A three-state model of the number of promoted electrons in phenylborane, bounded by hand

Phenylborane, C₆H₇B, is the planar ring C(BH₂)–CH–CH–CH–CH–CH, numbered 1 to 6 in that order, with B7 on C1. The ring atoms lie on a circle in the yz plane, with z pointing from its centre to C1 and numbers increasing from +z towards +y, and outside bonds are radial (120° angles within substituents). Its bonds, and their symmetric copies, are C1–C2 = 1.41, C2–C3 = 1.40, C3–C4 = 1.40, C1–B7 = 1.54, B–H = 1.19 and C–H = 1.09 Å. Take the Coulomb Hamiltonian Ĥ of 6 π electrons (42 more are frozen) in 7 orbitals: π₁² π₂² π₃² of Hartree–Fock (RHF) in cc-pVDZ, and the 4 virtual π combinations closest to the STO-3G space. A is the number of promoted electrons, the total occupation of the orbitals that RHF leaves empty.

Keep only the RHF determinant Φ and the normalized parts π₃² → π₅² of ĤΦ and π₂ π₃ → π₄ π₅ of ĤΦ. In that order, rounding defines a finite model. With rows separated by semicolons, the energy above Φ's, in 0.01 Eh, is
H = [0, 8, 7; 8, 67, 0; 7, 0, 70],
and A = 0.1B, with
B = [0, 0, 0; 0, 20, 0; 0, 0, 20].
Enclose ⟨B⟩ in the lowest eigenvector ψ of H, whose eigenvalue is E₀. Bounds are rounded outwards.

The bounds on s² and 2sΔ, and the second proof's energy U, are rounded up before they are used. Widths and the percentage come from the printed numbers.

Without its first row and column, H has Gershgorin discs that start at 67 and 70. By interlacing, its second eigenvalue is at least β = 67. The discs of B give 0 ≤ B ≤ 20. A trial vector with mean energy U and variance σ² is within an angle of ψ whose sine s obeys s² ≤ σ²/(σ² + (β − U)²). If B has mean b and variance Δ² in it, splitting ψ along and across it gives b − 2sΔ − s²(b − 0) ≤ ⟨B⟩ ≤ b + 2sΔ + s²(20 − b).

Φ itself has U = b = 0, σ² = 8² + 7² = 113 and Δ² = 0. So s² ≤ 113/(113 + 67²) ≈ 0.0246, 2sΔ ≤ 0, and ⟨B⟩ lies in [0.00, 0.50].

First-order perturbation theory gives (1, −8/67, −7/70), and 20 times that rounds to v = (20, −2, −2). Then v·v = 408, Hv = (−30, 26, 0) and Bv = (0, −40, −40), so U = −652/408 ≈ −1.59804, σ² = 1576/408 − U² ≈ 1.3090, b = 160/408 ≈ 0.392 and Δ² = 3200/408 − b² ≈ 7.689. So s² ≤ 1.3090/(1.3090 + 68.598²) ≈ 0.000279, 2sΔ ≤ 0.0927, and ⟨B⟩ lies in [0.29, 0.50].

Correcting each entry but the first by its residual over H_ii − U gives (20, −2 − 22.8/68.6, −2 + 3.2/71.6), and 5 times that rounds to v = (100, −12, −10). Then v·v = 10244, Hv = (−166, −4, 0) and Bv = (0, −240, −200), so U = −16552/10244 ≈ −1.6157751, σ² = 27572/10244 − U² ≈ 0.080798, b = 4880/10244 ≈ 0.476 and Δ² = 97600/10244 − b² ≈ 9.301. So s² ≤ 0.080798/(0.080798 + 68.616²) ≈ 1.72×10⁻⁵, 2sΔ ≤ 0.0253, and ⟨B⟩ lies in [0.451, 0.503].

Correcting each entry but the first by its residual over H_ii − U gives (100, −12 + 23.4/68.6, −10 + 16.2/71.6), and 5 times that rounds to v = (500, −58, −49). Then v·v = 255765, Hv = (−807, 114, 70) and Bv = (0, −1160, −980), so U = −413542/255765 ≈ −1.61688269, σ² = 669145/255765 − U² ≈ 0.0019397, b = 115300/255765 ≈ 0.45 and Δ² = 2306000/255765 − b² ≈ 8.813. So s² ≤ 0.0019397/(0.0019397 + 68.617²) ≈ 4.12×10⁻⁷, 2sΔ ≤ 0.00382, and ⟨B⟩ lies in [0.4469, 0.4547].

A second proof needs no gap. If H + λB − L is positive, its mean in ψ gives λ⟨B⟩ ≥ L − E₀ ≥ L − U, with U = −1.61688 from the last v. Each L is just under the lowest eigenvalue of H + λB, found numerically, at the best of 12 round λ of each sign. For λ = 0.02 and L = −1.60792 that matrix is [1.60792, 8, 7; 8, 69.00792, 0; 7, 0, 72.00792]. Eliminating from the last row up, exactly but shown rounded, leaves [0.927439, 8; 8, 69.00792], and finally 0.927439 − 8²/69.00792 ≈ 1×10⁻⁵. All pivots are positive, so ⟨B⟩ ≥ (−1.60792 + 1.61688)/0.02 = 0.448.

For λ = −0.02 and L = −1.62602 that matrix is [1.62602, 8, 7; 8, 68.22602, 0; 7, 0, 71.22602]. Eliminating from the last row up, exactly but shown rounded, leaves [0.938069, 8; 8, 68.22602], and finally 0.938069 − 8²/68.22602 ≈ 1×10⁻⁵. All pivots are positive, so ⟨B⟩ ≤ (−1.62602 + 1.61688)/(−0.02) = 0.457.

The overlap of the first proof's intervals is 2.4 times narrower than the second's interval. Together they put ⟨B⟩ in [0.451, 0.4547], and this model's ⟨A⟩ in [0.0451, 0.04547]. Diagonalization (uncertified) gives E₀ = −1.61691, a second eigenvalue of 67.7 against β = 67, and ⟨B⟩ = 0.452, of whose size the width is 0.82%. With all ¹A₁ states of these orbitals, ⟨A⟩ would be 0.18; the bounds cover neither the truncation nor the rounding.